Finite-size gap criteria for a 5-state chain with a matrix-product ground state

On an infinite chain with the states |0⟩, |1⟩, |2⟩, |3⟩, |4⟩, Ω has amplitudes ⋯A(s₁)A(s₂)⋯, where
A(0) = [[1,0,0], [0,1,0], [0,0,−2]]
A(1) = [[1,0,0], [0,1,0], [0,0,1]]
A(2) = [[0,0,1], [1,0,0], [0,−2,0]]
A(3) = [[0,2,0], [0,0,1], [1,0,0]]
A(4) = [[1,0,0], [0,−1,0], [0,0,−2]]
In H = Σhᵢ, each h projects 2 adjacent sites on the kernel of their density matrix in Ω. Bound the bulk gap Δ.

All bounds are rounded outwards (lower ones down, upper ones up). The percentage width comes from the printed bounds.

The entries of A(s₁)A(s₂) give the 2-site states that occur in Ω:
(1,1): |00⟩ + |01⟩ + |04⟩ + |10⟩ + |11⟩ + |14⟩ + |23⟩ + 2|32⟩ + |40⟩ + |41⟩ + |44⟩
(1,2): 2|03⟩ + 2|13⟩ − 2|22⟩ + 2|30⟩ + 2|31⟩ − 2|34⟩ + 2|43⟩
(1,3): |02⟩ + |12⟩ − 2|20⟩ + |21⟩ − 2|24⟩ + 2|33⟩ + |42⟩
(2,1): |02⟩ + |12⟩ + |20⟩ + |21⟩ + |24⟩ + |33⟩ − |42⟩
(2,2): |00⟩ + |01⟩ − |04⟩ + |10⟩ + |11⟩ − |14⟩ + 2|23⟩ − 2|32⟩ − |40⟩ − |41⟩ + |44⟩
(2,3): |03⟩ + |13⟩ + |22⟩ − 2|30⟩ + |31⟩ − 2|34⟩ − |43⟩
(3,1): −2|03⟩ + |13⟩ − 2|22⟩ + |30⟩ + |31⟩ + |34⟩ − 2|43⟩
(3,2): 4|02⟩ − 2|12⟩ − 2|20⟩ − 2|21⟩ + 2|24⟩ + 2|33⟩ + 4|42⟩
(3,3): 4|00⟩ − 2|01⟩ + 4|04⟩ − 2|10⟩ + |11⟩ − 2|14⟩ − 2|23⟩ + |32⟩ + 4|40⟩ − 2|41⟩ + 4|44⟩
They span 9 of 25 dimensions. Products of length 2 span all 3×3 matrices and 3 sites have exactly 9 zero-energy states. So on any longer stretch those differ only by their end indices, and Ω is the infinite chain's only one. The range of h is the orthogonal complement, spanned by these vectors:
|00⟩ − |44⟩; |01⟩ − |10⟩; |04⟩ − |40⟩; |14⟩ − |41⟩; |00⟩ − |01⟩ − |04⟩ + |14⟩; |00⟩ + |01⟩ − 2|11⟩; |00⟩ + |01⟩ − |04⟩ + |10⟩ − 2|23⟩; |01⟩ + 2|04⟩ − |11⟩ + 2|14⟩ − 3|32⟩ + |40⟩ + |41⟩
|12⟩ − |21⟩; |02⟩ − |20⟩ − |33⟩ − |42⟩; |02⟩ + |12⟩ + |21⟩ − 2|33⟩ + |42⟩; 2|02⟩ − |12⟩ + 3|20⟩ − |21⟩ − 3|24⟩
|13⟩ − |31⟩; |03⟩ − |22⟩ − |30⟩ + |34⟩; |13⟩ + 2|22⟩ + |30⟩ + |31⟩ + |34⟩; 3|03⟩ − |13⟩ + 2|30⟩ − |31⟩ − 3|43⟩

H² is H plus anticommutators, and only those of overlapping terms can be negative. Projectors obey {h₁,h₂} ≥ −c(h₁ + h₂), where c² is the largest eigenvalue x < 1 of h₁h₂. Its distinct blocks with such an x above 0:
On the 47 states connected to |000⟩ h₁ and h₂ have ranks 32 and 32; x = 0.880
On the 39 states connected to |002⟩ h₁ and h₂ have ranks 24 and 24; x = 0.873
So c ≤ 0.939: H² ≥ (1 − 2c)H has coefficient −0.878 and fails.

Finite-size criteria. Let εₘ be the least nonzero level of m consecutive terms. Here ε₃ ≥ 0.0600, so for weights wⱼ the translates of (Σwⱼhⱼ)² sum to at least ε₃(Σwⱼ)²H/3, by Cauchy–Schwarz. That sum counts the products of terms n apart with weight qₙ = Σwⱼwⱼ₊ₙ. Compared with q₁H², it lacks only products of commuting terms, which are ≥ 0, and h² = h bounds its excess.
Knabe's flat weights: w = (1, 1, 1), q = (3, 2, 1), so 2H² + H ≥ (3²/3)·0.0600H, which is empty unless ε₃ > 1/3.
Gosset and Mozgunov's j(m + 1 − j): w = (3, 4, 3), q = (34, 24, 9), so 24H² + 10H ≥ (10²/3)·0.0600H, which is empty unless ε₃ > 3/10.

The transfer map E(X) = ΣA(s)XA(s)ᵀ is [[3,4,1], [1,3,1], [1,4,9]] on X₁₁,X₂₂,X₃₃ and [[1,2,1], [−2,1,1], [2,−2,−3]] on X₁₂,X₂₃,X₃₁ (likewise transposed). From (x³ + x² − x + 7)²(x³ − 15x² + 54x − 38) = 0 its top eigenvalue is λ = 9.963, with left eigenvector L = diag(1, 2.905, 4.057) and right R = diag(1, 0.7263, 4.057). The next in modulus is 4.11, so the correlation length is 1.13.

One site has density matrix [[0.354,−0.153,0,0,0.332], [−0.153,0.100,0,0,−0.175], [0,0,0.096,0,0], [0,0,0,0.096,0], [0.332,−0.175,0,0,0.354]]. A single mode Σₓe^(ikx)(Oₓ − ⟨O⟩)Ω is orthogonal to Ω, so Δ is at most its energy f/S, where f and S are the Fourier sums over all x of ⟨O₀†HOₓ⟩ and of the connected Cₓ = ⟨O₀†Oₓ⟩. Cₓ and S come from unrounded values. The 9 best distinct bounds from the |s⟩⟨t|, with k the best multiple of π/2 or π/3 for each O:
O | ⟨O⟩ | C₀, C₁, C₂ | f | k | S | Δ ≤
|0⟩⟨1| | −0.153 | 0.0770, 0.0121, 0.00475 | 0.115 + 0.00457 cos k | 0 | 0.117 | 1.03
|0⟩⟨2| | 0 | 0.0962, −0.0148, −0.00969 | 0.11455 − 0.028485 cos k | π/2 | 0.11509 | 0.996
|2⟩⟨0| | 0 | 0.354, −0.0148, −0.00969 | 0.199 − 0.0473 cos k | 0 | 0.310 | 0.490
|2⟩⟨1| | 0 | 0.100, 0.00965, −0.000306 | 0.0634 + 0.00409 cos k | 0 | 0.120 | 0.563
|2⟩⟨2| | 0.0962 | 0.0869, 0.00667, 0.00374 | 0.08945 − 0.01502 cos k | 0 | 0.1133 | 0.657
|2⟩⟨3| | 0 | 0.0962, −0.0203, −0.000131 | 0.08122 − 0.01821 cos k | π | 0.1372 | 0.725
|2⟩⟨4| | 0 | 0.354, 0.00646, −0.00542 | 0.199 − 0.0203 cos k | 0 | 0.359 | 0.498
|4⟩⟨0| | 0.332 | 0.243, 0.0270, 0.00925 | 0.382 − 0.0103 cos k | 0 | 0.328 | 1.14
|4⟩⟨2| | 0 | 0.0962, 0.00646, −0.00542 | 0.1031 + 0.009294 cos k | π/2 | 0.1065 | 0.969
Optimizing a plane wave of one tensor B that replaces the A's on 1, 2, 3 sites (36, 180, 900 parameters, 6 s) gives Δ ≤ 0.134, 0.117, 0.112 at k = π, π, 0.

The lower bounds from each length follow, but no length makes a finite-size criterion positive. A semidefinite program also finds a γ for which H² − γH splits into positive m-term pieces and positive distant products, so Δ ≥ γ.
m | largest matrix | εₘ ≥ | unknowns in the program | γ | seconds
2 | 47 | 0.0616 | 56 | fails (≈ −0.60) | 0.06
3 | 219 | 0.0600 | 2322 | 0.0272 | 6

So 0.0272 ≤ Δ ≤ 0.112, a width of 76% of the upper bound.